Which empty orbitals to use in a restricted T2′ condition: BeN⁺ at 3.45 Å (triplet), in cc-pVDZ

BeN⁺, with its nuclei 3.45 Å apart along z. We keep 6 electrons in 26 localized ROHF/cc-pVDZ orbitals of the triplet, and freeze 4 core electrons. Filled in Hartree–Fock: 1 = σ(Be–N), 2 = s(N). Half filled: 3 = px(N), 4 = py(N). Empty: 5 = pz(Be), 6 = px(Be), 7 = py(Be), 8 = σ*(Be–N). Outer (empty, and beyond the valence shells): 9–17 = s, px, py, pz, dxy, dyz, dz², dxz, dx²−y² on Be; 18–26 = s, px, py, pz, dxy, dyz, dz², dxz, dx²−y² on N.

H is the Hamiltonian in these orbitals, defined by its integrals rounded to doubles, and E₀ is its lowest triplet energy, in this finite basis and not the continuum. Energies are in millihartree, measured from the Hartree–Fock energy, rounded to −68.51700 hartree. Hartree–Fock means the solution that our iterations reach, which need not be the lowest. Bounds are proved, rounding errors included, and other numbers are only computed. The bounds are rounded outwards, and the windows between them come from the printed numbers. A solve can stop short of its optimum, usually by under 0.1 millihartree, so two solves of the same program can differ slightly.

A lower bound L comes from a semidefinite program that writes H − L as a sum of squares, plus terms that vanish at this electron number and spin. The P, Q and G conditions supply the squares O†O in which O is a sum of terms a_p a_q (P), of terms a†_p a†_q (Q), or of terms a†_p a_q and a constant (G). The T2′ condition supplies (C + u)†(C + u) + (C + v)(C + v)†, whose three-body parts cancel. Here C is a sum of cubic terms a†_p a_q a_r, and u and v are sums of single annihilators. We take the state with S_z = S, and use the terms of T2′ that change S_z by ½. The dual program minimizes the energy over one- and two-electron density matrices that give the vanishing terms a zero mean and no allowed square a negative one. No real state need have these relaxed density matrices. A square's mean is a quadratic form in its coefficients, so each condition says that this form's matrix has no negative eigenvalue. To write it, we normal-order the terms with respect to Hartree–Fock, and count distinct products of spin-orbital operators as orthonormal.

An upper bound comes from a trial state, for which we try two or more choices of orbitals and starting point, suggested by a rough solve with T2′, and keep the most promising. Apart from the bound, we compute the state's second-order perturbation correction, from a random sample of its terms if there are too many to sum.

A selected-CI trial state of about 100,000 determinants in natural orbitals gives E₀ ≤ −241.4, and second-order perturbation theory would lower its energy by less than 0.01. P, Q and G give E₀ ≥ −261.4, so the window between the bounds is 20.0 wide.

The whole T2′ matrix has rows for 26³ = 17576 index triples pqr. To keep it small, we allow only the triples with all three indices among the 4 occupied orbitals and k of the 22 empty ones, with any u and v. Rotating the empty orbitals among themselves changes neither E₀ nor the bound from P, Q and G, but it does change this restricted bound. So we compare several ways to choose and order them. For each we list the first few by their main components, with their Fock energies and their occupations in the trial state, which has 0.940 electrons in all the empty orbitals. Then for each k we give the share of those electrons that the k orbitals hold, from their unrounded occupations, and the lowest and fifth-lowest eigenvalues of the restricted matrix at the relaxed density matrices of P, Q and G. These are in thousandths. A negative eigenvalue is a violation, and any above −0.05 is shown as 0.

Canonical orbitals diagonalize the spin-averaged Fock matrix, lowest first.
number | main components | Fock energy | occupation
1 | 0.95 σ*(Be–N) − 0.30 pz(Be) | −321 | 0.833
2 | 0.98 px(Be) | −146 | 0.000
3 | 0.98 py(Be) | −146 | 0.000
4 | 0.93 pz(Be) + 0.30 σ*(Be–N) | −137 | 0.031
5 | 0.93 outer s(Be) − 0.36 outer pz(Be) | 100 | 0.011
6 | 0.97 outer py(Be) | 124 | 0.000
7 | 0.97 outer px(Be) | 124 | 0.000
8 | 0.90 outer pz(Be) + 0.36 outer s(Be) | 140 | 0.003
Restricted to the first k of these:
k | triples | share of the electrons | lowest eigenvalue | fifth | E₀ ≥ | gain
3 | 343 | 89% | −5.4 | −1.7 | −260.8 | 0.6
8 | 1728 | 94% | −15.9 | −4.8 | −259.5 | 1.9
12 | 4096 | 94% | −16.1 | −5.1 | −259.3 | 2.1
14 | 5832 | 95% | −16.1 | −5.6 | −259.0 | 2.4
18 | 10648 | 98% | −16.4 | −7.4 | −252.8 | 8.6

Localized orbitals are those listed above, valence before outer, and then by falling occupation in the trial state.
number | main components | Fock energy | occupation
1 | σ*(Be–N) | −292 | 0.826
2 | pz(Be) | −142 | 0.040
3 | py(Be) | −133 | 0.000
4 | px(Be) | −133 | 0.000
5 | outer s(Be) | 113 | 0.015
6 | outer s(N) | 820 | 0.011
7 | outer py(N) | 675 | 0.008
8 | outer px(N) | 675 | 0.008
Restricted to the first k of these:
k | triples | share of the electrons | lowest eigenvalue | fifth | E₀ ≥ | gain
3 | 343 | 92% | −7.3 | −2.4 | −260.4 | 1.0
8 | 1728 | 97% | −12.6 | −5.8 | −258.1 | 3.3
12 | 4096 | 99% | −16.6 | −9.0 | −250.5 | 10.9
14 | 5832 | 100% | −22.5 | −11.0 | −243.4 | 18.0
18 | 10648 | 100% | −23.0 | −11.9 | −242.3 | 19.1

Bare-core orbitals diagonalize the one-electron Hamiltonian in the field of just the nuclei and any frozen core, lowest first.
number | main components | Fock energy | occupation
1 | 0.90 σ*(Be–N) − 0.43 outer pz(N) | −15 | 0.633
2 | outer py(N) | 665 | 0.008
3 | outer px(N) | 665 | 0.008
4 | 0.95 outer s(N) | 684 | 0.036
5 | 0.87 outer pz(N) + 0.43 σ*(Be–N) | 426 | 0.193
6 | 0.74 outer dz²(N) + 0.62 pz(Be) | 924 | 0.015
7 | 0.90 outer dyz(N) − 0.41 py(Be) | 1404 | 0.003
8 | 0.90 outer dxz(N) − 0.41 px(Be) | 1404 | 0.003
Restricted to the first k of these:
k | triples | share of the electrons | lowest eigenvalue | fifth | E₀ ≥ | gain
3 | 343 | 69% | −2.8 | −0.6 | −260.8 | 0.6
8 | 1728 | 96% | −13.5 | −4.6 | −253.9 | 7.5
12 | 4096 | 97% | −20.1 | −6.4 | −246.3 | 15.1
14 | 5832 | 100% | −22.8 | −11.5 | −242.6 | 18.8
18 | 10648 | 100% | −22.9 | −11.5 | −242.5 | 18.9

The trial state's natural orbitals diagonalize its density matrix, most occupied first.
number | main components | Fock energy | occupation
1 | 0.98 σ*(Be–N) | −310 | 0.856
2 | 0.66 pz(Be) + 0.54 outer s(Be) − 0.36 outer pz(N) | 90 | 0.032
3 | 0.95 outer s(N) | 759 | 0.010
4 | 0.99 outer py(N) | 650 | 0.009
5 | 0.99 outer px(N) | 650 | 0.009
6 | 0.96 outer dz²(N) + 0.25 outer pz(N) | 1657 | 0.004
7 | outer dx²−y²(N) | 1746 | 0.004
8 | outer dxy(N) | 1746 | 0.004
Restricted to the first k of these:
k | triples | share of the electrons | lowest eigenvalue | fifth | E₀ ≥ | gain
3 | 343 | 96% | −15.8 | −4.5 | −259.2 | 2.2
8 | 1728 | 99% | −15.9 | −7.9 | −253.5 | 7.9
12 | 4096 | 100% | −22.5 | −11.7 | −243.1 | 18.3
14 | 5832 | 100% | −22.9 | −11.9 | −242.5 | 18.9
18 | 10648 | 100% | −23.0 | −11.9 | −242.3 | 19.1

Excess orbitals diagonalize the relaxed density matrix of P, Q and G minus the trial state's, largest first.
number | main components | Fock energy | occupation
1 | 0.98 pz(Be) | −105 | 0.015
2 | 0.70 outer pz(N) − 0.54 σ*(Be–N) − 0.33 outer s(Be) | 360 | 0.222
3 | 0.99 px(Be) | −108 | 0.001
4 | 0.99 py(Be) | −108 | 0.001
5 | outer dx²−y²(N) | 1746 | 0.004
6 | outer dxy(N) | 1746 | 0.004
7 | outer dxz(N) | 1733 | 0.004
8 | outer dyz(N) | 1733 | 0.004
Restricted to the first k of these:
k | triples | share of the electrons | lowest eigenvalue | fifth | E₀ ≥ | gain
3 | 343 | 25% | −3.1 | −0.1 | −261.0 | 0.4
8 | 1728 | 27% | −9.1 | −3.8 | −256.6 | 4.8
12 | 4096 | 30% | −16.1 | −5.4 | −249.4 | 12.0
14 | 5832 | 30% | −16.2 | −5.4 | −249.1 | 12.3
18 | 10648 | 30% | −16.2 | −5.4 | −249.1 | 12.3

All triples give E₀ ≥ −242.3, a window of 0.9, which is a gain of 19.1. As shares of that gain:
k | share of the triples | best orbitals | worst
3 | 2.0% | the trial state's natural, 12% | excess, 2.1%
8 | 9.8% | the trial state's natural, 41% | canonical, 9.9%
12 | 23% | the trial state's natural, 96% | canonical, 11%
14 | 33% | the trial state's natural, 99% | canonical, 13%
18 | 61% | localized and the trial state's natural, 100% | canonical, 45%